Quantum Max Cut on a 3-regular bipartite graph with 10 vertices and 15 edges, with weights

On 10 qubits, hᵢⱼ = (1 − SWAPᵢⱼ)/2 projects on a singlet. Bound the top eigenvalue λ of Σ w hᵢⱼ over the 15 edges:
w = 3 on 1–2, 1–4, 2–3, 2–5, 3–4, 4–5, 6–7, 6–9, 7–8, 7–10, 8–9, 9–10
w = 2 on 1–8, 3–10, 5–6

Bounds are rounded outwards (lower ones down, upper ones up). Percentages come from the printed bounds, and the share of λ that the matching achieves is rounded down.

Any state's score bounds λ from below. A maximum cut, {1,3,5,7,9} | {2,4,6,8,10}, takes every edge, and scores 42/2 as a product state. Singlets on the matching 1–8, 2–5, 3–4, 6–9, 7–10 leave 1/4 on the other edges, and score 14 + 28/4 = 21.

From above, a star of d edges has Σh ≤ (d+1)/2, so the positive parts of 2⟨h⟩ − 1 form a fractional matching. Its dual, yᵢ + yⱼ ≥ w with y = 3 on {2,4}, 2 on {6,8,10} and 1 on {7,9} (0 elsewhere), gives λ ≤ (42 + 14)/2 = 28.

Squares of Hermitian operators are nonnegative, and expand by h² = h and {hᵢⱼ, hᵢₖ} = (hᵢⱼ + hᵢₖ − hⱼₖ)/2. Images are under the 48 symmetries generated by (7 9), (3 5)(6 10), (2 4), (1 3)(8 10) and (1 6)(2 7)(3 10)(4 9)(5 8).
  (2 − (h₁,₂ + h₁,₄ + h₁,₈))² = 4 − 2(h₁,₂ + h₁,₄ + h₁,₈) − 0.5(h₂,₄ + h₂,₈ + h₄,₈), weight 1, 6 images
  (2 − (h₁,₂ + h₂,₃ + h₂,₅))² = 4 − 2(h₁,₂ + h₂,₃ + h₂,₅) − 0.5(h₁,₃ + h₁,₅ + h₃,₅), weight 2, 4 images
The weighted sum is ≥ 0, with constant 6×4 + 4×2×4 = 56. Dropping non-edges, each coefficient of −h should reach 2w:
  12 edges like 1–2: 2 + 2×2 = 6
  1–8, 3–10, 5–6: 2×2 = 4
So λ ≤ 56/2 = 28.

Diagonalization certifies 27.1421 ≤ λ ≤ 27.1422. Measured from the lower end, the stars are 3.2% off and these squares 3.2%. At level k of a hierarchy, a semidefinite program finds the best sum of squares of degree-k polynomials in Paulis or swaps:
  Pauli level 1 (7 moments): λ ≤ 42.0001, 55% off
  swap level 1 (49 moments): λ ≤ 27.3046, 0.60% off
  Pauli level 2 (49 moments, 0.1 s): λ ≤ 27.1759, 0.12% off
  swap level 1 plus products of two edges (106 moments, 0.2 s): λ ≤ 27.1422, <0.001% off

Uncertified ⟨h⟩ at swap level 1 (in brackets, the top eigenstate), for one edge of each symmetry class: 0.66 (0.66) on 1–2, 0.60 (0.57) on 1–8. The relaxation puts 4.010 on the 10 pairs within {1…5}, where a total spin ≥ 1/2 allows (5 − 1)(5 + 3)/8 = 4. That constraint with its symmetry images gives 27.2993, closing 3% of the gap.

Total spin 5 scores 0. For each lower total spin S, the top eigenvalue, and its bound from swap level 1 with ⟨hS²⟩ = S(S+1)⟨h⟩ imposed:
  S = 4, irrep [9,1], dimension 10 − 1 = 9: x/2 ≈ 8.433, where x² − 19x + 36 = 0; bound 8.707
  S = 3, irrep [8,2], dimension 45 − 10 = 35: 16.033; bound 16.691
  S = 2, irrep [7,3], dimension 120 − 45 = 75: 21.413; bound 22.250
  S = 1, irrep [6,4], dimension 210 − 120 = 90: 25.584; bound 25.808
  S = 0, irrep [5,5], dimension 252 − 210 = 42: 27.142; bound 27.301
Only S = 0 has a bound reaching λ.

By the printed squares alone, the matching achieves 21/28 ≥ 75.0% of λ.